Two protons and four neutrons in the 0g9/2 shell with pairing and a hexadecapole force: bounds on the lowest I = 11, T = 1 level

Two protons and four neutrons occupy one j = 9/2 orbit, a finite basis of 20 states, as in the simplest model of ⁸⁶Mo on a ⁸⁰Zr core. In MeV,
H = −2 n₀ − 0.6 n₁ − 0.02 n₂ + 0.4 n₃ + 0.41 n₄ + 0.02 n₅ − 0.38 n₆ − 0.26 n₇ + 0.43 n₈ − 0.13 n₉,
where n_J counts the pairs of angular momentum J = 0, …, 9 (isospin 1 for even J, 0 for odd). The pair energies are those of a hexadecapole–hexadecapole attraction, rounded, with a further 1 MeV of attraction for J = 0. Bound E, the lowest of the 24 levels with total spin I = 11 and isospin T = 1.

Bounds are rounded outwards (lower ones down, upper ones up), and the certificate's collected terms down. Gaps and percentages come from the printed numbers.

⟨H⟩ depends only on the mean n_J ≥ 0, so minimizing it under any conditions that every state obeys bounds E from below. There are 6·5/2 = 15 pairs, so E ≥ 15·(−2) = −30. Written as a sum over pairs, T² fixes Y = n₀ + n₂ + n₄ + n₆ + n₈ at T(T + 1)/2 + 3·6·4/8 = 10. Likewise I² fixes X = 2 n₁ + 6 n₂ + 12 n₃ + 20 n₄ + 30 n₅ + 42 n₆ + 56 n₇ + 72 n₈ + 90 n₉ at I(I + 1) + 6·4·j(j + 1) = 132 + 594 = 726. These sum rules give −11.34, at n₀ = 37/6, n₈ = 23/6 and n₉ = 5.

The square of the rank-k multipole operator (k = 2, …, 9) can't be negative. Recoupled into pairs, it is G_k = 6 + 2 Σ R_k(J) n_J ≥ 0, with R_k(J) = −10(−1)^J{9/2 9/2 J; 9/2 9/2 k} (a 6j symbol). The isovector one (k ≥ 1) is G′_k = 18 + 2 (Σ_(J even) − 3 Σ_(J odd)) R_k(J) n_J ≥ 0. The SO(5) quasi-spin Casimir gives n₀ = [(6 − v)(20 − v)/4 + t(t + 1) − 2]/10 at seniority v and reduced isospin t. State counting allows (v, t) = (4, 1), (4, 0) and (6, 1), with n₀ = 4/5, 3/5 and 0, so n₀ ≤ 4/5.

Of these 18 inequalities the minimum violates seven. Each step imposes the violated one that raises the bound most. Only the closest runners-up are named, and bounds come from the unrounded minima.
1. Imposing n₀ ≤ 4/5 gives E ≥ −6.34, at n₀ = 4/5, n₁ = 69/55, n₆ = 46/5 and n₉ = 206/55. In its place, G₇ (which was −6.5) would give −7.24, G′₁ (which was −15) would give −8.63 and G₅ (which was −7.7) would give −8.93.
2. G₇ = 6 − (43758 n₀ − 5746 n₁ − 21216 n₂ + 11424 n₃ + 11288 n₄ − 19176 n₅ + 12597 n₆ − 4603 n₇ + 927 n₈ − 81 n₉)/21879 is −0.554 there. Imposing G₇ ≥ 0 gives E ≥ −6.13, at n₀ = 4/5, n₁ ≈ 1.10, n₂ ≈ 0.385, n₆ ≈ 8.82 and n₉ ≈ 3.90. In its place, G′₂ (which was −8.2) would give −6.28.
3. G′₂ = 18 + (66 n₀ − 174 n₁ + 43 n₂ − 69 n₃ + n₄ + 57 n₅ − 32 n₆ + 96 n₇ − 12 n₈ − 108 n₉)/33 is −7.01 there. Imposing G′₂ ≥ 0 gives E ≥ −6.12, at n₀ = 4/5, n₁ ≈ 0.726, n₂ ≈ 0.307, n₆ ≈ 8.89, n₇ ≈ 1.04 and n₉ ≈ 3.23.
Now all 18 hold. For a certificate, subtract the conditions with rounded multipliers, collect terms, and give all 15 pairs the lowest coefficient:
H ≥ H − 0.8134 (4/5 − n₀) − 0.3802 G₇ − 0.001588 G′₂ − 0.275 (Y − 10) − 0.006424 (X − 726)
≥ 4.4533 − 0.7044 n₀ − 0.7044 n₁ − 0.7043 n₂ + 0.5247 n₃ + 0.2026 n₄ − 0.5087 n₅ − 0.7044 n₆ − 0.7044 n₇ − 0.2909 n₈ − 0.7044 n₉
≥ 4.4533 − 15·0.7044 ≥ −6.12.
Leaving out one group at a time, the linear program falls to −6.29 without seniority, to −6.28 without the odd-rank G_k and to −6.13 without the G′_k, and can spare the even-rank G_k.

Trial states in this sector bound E from above. One of greatest G₂, with n_J ≈ 0.27, 0.31, 2.04, 0.84, 1.81, 0.52, 1.51, 0.79, 4.38, 2.54, gives E ≤ 1.11. The best I = 11, T = 1 vector in 127 determinants (20 ms), with n_J ≈ 0.60, 0.34, 0.79, 0.14, 1.08, 0.84, 5.18, 1.36, 2.36, 2.32, gives E ≤ −2.50. The best vector's excess of 3.62 MeV over −6.12 comes from the certificate's terms (multiplier times value in the unrounded state), led by 0.3802·2.98 for G₇ (31%), 0.907·1.08 for n₄ (27%), 0.4135·2.36 for n₈ (27%), 1.2291·0.141 for n₃ (5%) and 0.1957·0.845 for n₅ (5%).

For O of the form a†a†a† (T1) or a†a†a (T2), the three-body terms of O†O + OO† ≥ 0 cancel, which leaves 49 matrix conditions on the n_J, of size ≤ 10. Step 3 violates twelve, above all T2 at rank 5/2 and isospin 1/2. That one implies 39 n₀ − 40 n₁ + 38 n₂ − 17 n₃ + 39 n₄ + 109 n₅ − 20 n₆ + 80 n₇ + 6 n₈ − 28 n₉ ≥ 0, where step 3 has −171, and this cut alone gives −5.98. With all 49, a minimum (uncertified) has n_J ≈ 0.80, 0.38, 0.78, 0.00, 0.01, 0.28, 7.04, 2.15, 1.37, 2.19.
conditions | E ≥ | gap | time
sum rules | −11.34 | 304% | <1 ms
linear program | −6.12 | 124% | 3 ms
+ T1 | −6.12 | 124% | 20 ms
+ T2 | −4.76 | 78% | 70 ms
Gaps to the upper bound are shares of the 2.91 MeV of binding below 0.41, the mean energy of all T = 1 states. So −4.76 ≤ E ≤ −2.50 MeV, with the lower bound from the T2 row, whose own certificate isn't printed.

Adding ⟨H⟩ ≤ −2.5 and extremizing each n_J encloses its mean in the true lowest state.
J | linear program | + T1, T2
0 | 0.00 to 0.80 | 0.00 to 0.80
1 | 0.00 to 2.40 | 0.00 to 1.59
2 | 0.00 to 3.13 | 0.00 to 2.57
3 | 0.00 to 2.12 | 0.00 to 1.30
4 | 0.00 to 2.99 | 0.00 to 2.32
5 | 0.00 to 3.22 | 0.00 to 2.08
6 | 2.82 to 9.57 | 3.24 to 7.44
7 | 0.00 to 4.66 | 0.00 to 3.55
8 | 0.00 to 4.86 | 0.74 to 4.16
9 | 0.11 to 3.92 | 0.96 to 3.31